Band minimum with Rashba spin–orbit coupling, in an oblique lattice with plane group p1

A spin-½ particle in the infinite plane has H = p² + 0.8 p₁σy − 0.8 p₂σx + V, where p₁ and p₂ are the components of −i∇ along ∇x and across it (on the side of ∇y), and

V = −0.6 C₁ + 0.6 C₂ − 0.4 C₃
C₁ = sin x
C₂ = sin y
C₃ = sin(x + y)

The coordinates are the phases bᵢ·r of the cell's reciprocal basis, so ∇² = ∂x² + 0.5∂x∂y + 1.5∂y², with energies in units of ħ²b₁²/2m. Reciprocal vectors G = (h, j) have integer entries, and |G|² = h² + 0.5hj + 1.5j². Bound its least energy E₁ over all Bloch vectors. Γ is the point k = 0.

Bounds are rounded outwards (lower ones down, upper ones up), and squared distances are rounded up. Percentages come from the printed numbers.

Term by term V ≥ −(0.6×1 + 0.6×1 + 0.4×1) = −1.6, and subdividing the cell proves V ≥ v = −1.4. First bound E₀, the least energy of p² + V, whose eigenfunction is positive and so fully symmetric.

function | t = p² | mean square
f₁ = 1 | 0 | 1
f₂ = sin x | 1 | 1/2
f₃ = cos y | 1.5 | 1/2
f₄ = sin y | 1.5 | 1/2
f₅ = cos(x − y) | 2 | 1/2
f₆ = cos(x + y) | 3 | 1/2
f₇ = sin(x + y) | 3 | 1/2
f₈ = cos 2x | 4 | 1/2
f₉ = cos(2x + y) | 6.5 | 1/2

C₁f₁ = f₂
C₂f₁ = f₄
C₃f₁ = f₇
Vf₁ = −0.6 f₂ + 0.6 f₄ − 0.4 f₇
C₁f₂ = (1/2) f₁ − (1/2) f₈
C₂f₂ = (1/2) f₅ − (1/2) f₆
C₃f₂ = (1/2) f₃ − (1/2) f₉
Vf₂ = −0.3 f₁ − 0.2 f₃ + 0.3 f₅ − 0.3 f₆ + 0.3 f₈ + 0.2 f₉

Orthogonal to f₁ and f₂, p² + V ≥ t + v ≥ 1 − 1.4 = −0.4. So E = −0.488 is a lower bound if the Schur complement of p² + V − E on f₁ and f₂ is nonnegative. Each other function lowers that by at most the product of its couplings over t + v − E, which leaves [[a, b], [b, c]], with
a = 0.488 − 0.18/0.588 − 0.08/2.088 ≥ 0.1435
c = 0.744 − 0.02/0.588 − 0.045/1.088 − 0.045/2.088 − 0.045/3.088 − 0.02/5.588 ≥ 0.6289
b = −0.3
As a > 0 and ac ≥ b², E₀ ≥ −0.488. From above, f₁ + u f₂ has energy (−0.6 u + 0.5 u²)/(1 + 0.5 u²), and u = 0.52 gives E₀ ≤ −0.155. More functions give −0.3029 ≤ E₀ ≤ −0.3028.

Without V the least energy is min [p² − 0.8 |p|] = −0.16, so E₁ ≥ −1.560. Multiplying the minimizing spinor plane wave by that eigenfunction gives E₁ ≤ E₀ − 0.16 ≤ −0.462. Completing squares, H = (p₁ + 0.4σy)² + (p₂ − 0.4σx)² − 0.32 + V. A gauge field, even a matrix one, can't bring the kinetic energy below that of the spinor's modulus, so this diamagnetic inequality gives E₁ ≥ E₀ − 0.32 ≥ −0.623. Or give a share s of p² to the spin terms and the rest to V, and add the two parts' least energies. These rows include the best of s = 0.1, 0.2, …, 0.9:

s | spin part ≥ | lattice part ≥ | E₁ ≥
0.3 | −0.534 | −0.405 | −0.939
0.5 | −0.320 | −0.513 | −0.833
0.7 | −0.229 | −0.677 | −0.906

The equal energies at ±k (time reversal) leave 1/2 of the zone, a polygon with corners (3/23, −12/23), (−3/23, 12/23), (14/23, −10/23), (9/23, 10/23) and (9/23, −13/23). Keep 142 spinor waves, and use H ≥ p² − 0.8 |p| − 1.4 on the rest, with |p| ≥ |G| − max |k|, in a Schur complement at energy 0.6, to get a lower matrix. Cut the domain into cells, and let μ be the lower matrix's least eigenvalue at k, which is at most the lowest band there. For any point c, μ − |k − c|² is concave in k, so its least value at the corners bounds the whole cell. With rounded entries, eight triangles give E₁ ≥ −0.631:

corners | μ there | c | squared distance to c | least difference
(0, 0), (−3/23, 12/23), (9/46, 5/23) | −0.460, −0.514, −0.537 | (−0.03, 0.3) | 0.132, 0.073, 0.052 | −0.592
(3/23, −12/23), (0, 0), (6/23, −1/23) | −0.514, −0.460, −0.506 | (0.19, −0.29) | 0.092, 0.135, 0.105 | −0.611
(3/23, −12/23), (14/23, −10/23), (6/23, −1/23) | −0.514, −0.529, −0.506 | (0.31, −0.33) | 0.105, 0.091, 0.119 | −0.625
(3/23, −12/23), (14/23, −10/23), (9/23, −13/23) | −0.514, −0.529, −0.529 | (0.38, −0.48) | 0.071, 0.061, 0.011 | −0.590
(9/46, 5/23), (−3/23, 12/23), (9/23, 10/23) | −0.537, −0.514, −0.529 | (0.15, 0.41) | 0.054, 0.082, 0.063 | −0.596
(6/23, −1/23), (0, 0), (9/23, 10/23) | −0.506, −0.460, −0.529 | (0.22, 0.25) | 0.125, 0.170, 0.097 | −0.631
(6/23, −1/23), (1/2, 0), (9/23, 10/23) | −0.506, −0.504, −0.529 | (0.33, 0.21) | 0.110, 0.078, 0.087 | −0.616
(6/23, −1/23), (14/23, −10/23), (1/2, 0) | −0.506, −0.529, −0.504 | (0.48, −0.24) | 0.085, 0.061, 0.090 | −0.594

Ritz's value at about (0.529, −0.266), found by the bisection below, gives E₁ ≤ −0.549049. The slack is the distance to the best upper bound, as a share of E₀ − E₁ ≈ 0.246. Now bisect the worst cell repeatedly, each half keeping its parent's bound if that is better. Here the corner values and distances aren't rounded.

method | E₁ ≥ | slack | time
diamagnetic | −0.623 | 30% | –
sharing, s = 0.5 | −0.833 | 115% | –
three triangles | −0.926 | 153% | 51 ms
eight triangles | −0.627 | 32% | 0.2 s
30 triangles | −0.560 | 4.5% | 0.9 s
120 triangles | −0.549136 | 0.035% | 3.4 s
500 triangles | −0.549050 | 0.00041% | 14 s

So −0.549050 ≤ E₁ ≤ −0.549049. At Γ the band is at least −0.460, so the minimum isn't there. The spin terms gain between 1.53 and 1.54 times what they do without V. At other couplings:

spin–orbit terms times | E₀ − E₁ | without V | a near-best k
0.5 | [0.059, 0.060] | 0.040 | (0.13, −0.15)
1 | [0.246, 0.247] | 0.160 | (0.53, −0.27)
1.5 | [0.530, 0.531] | 0.360 | (0.55, −0.41)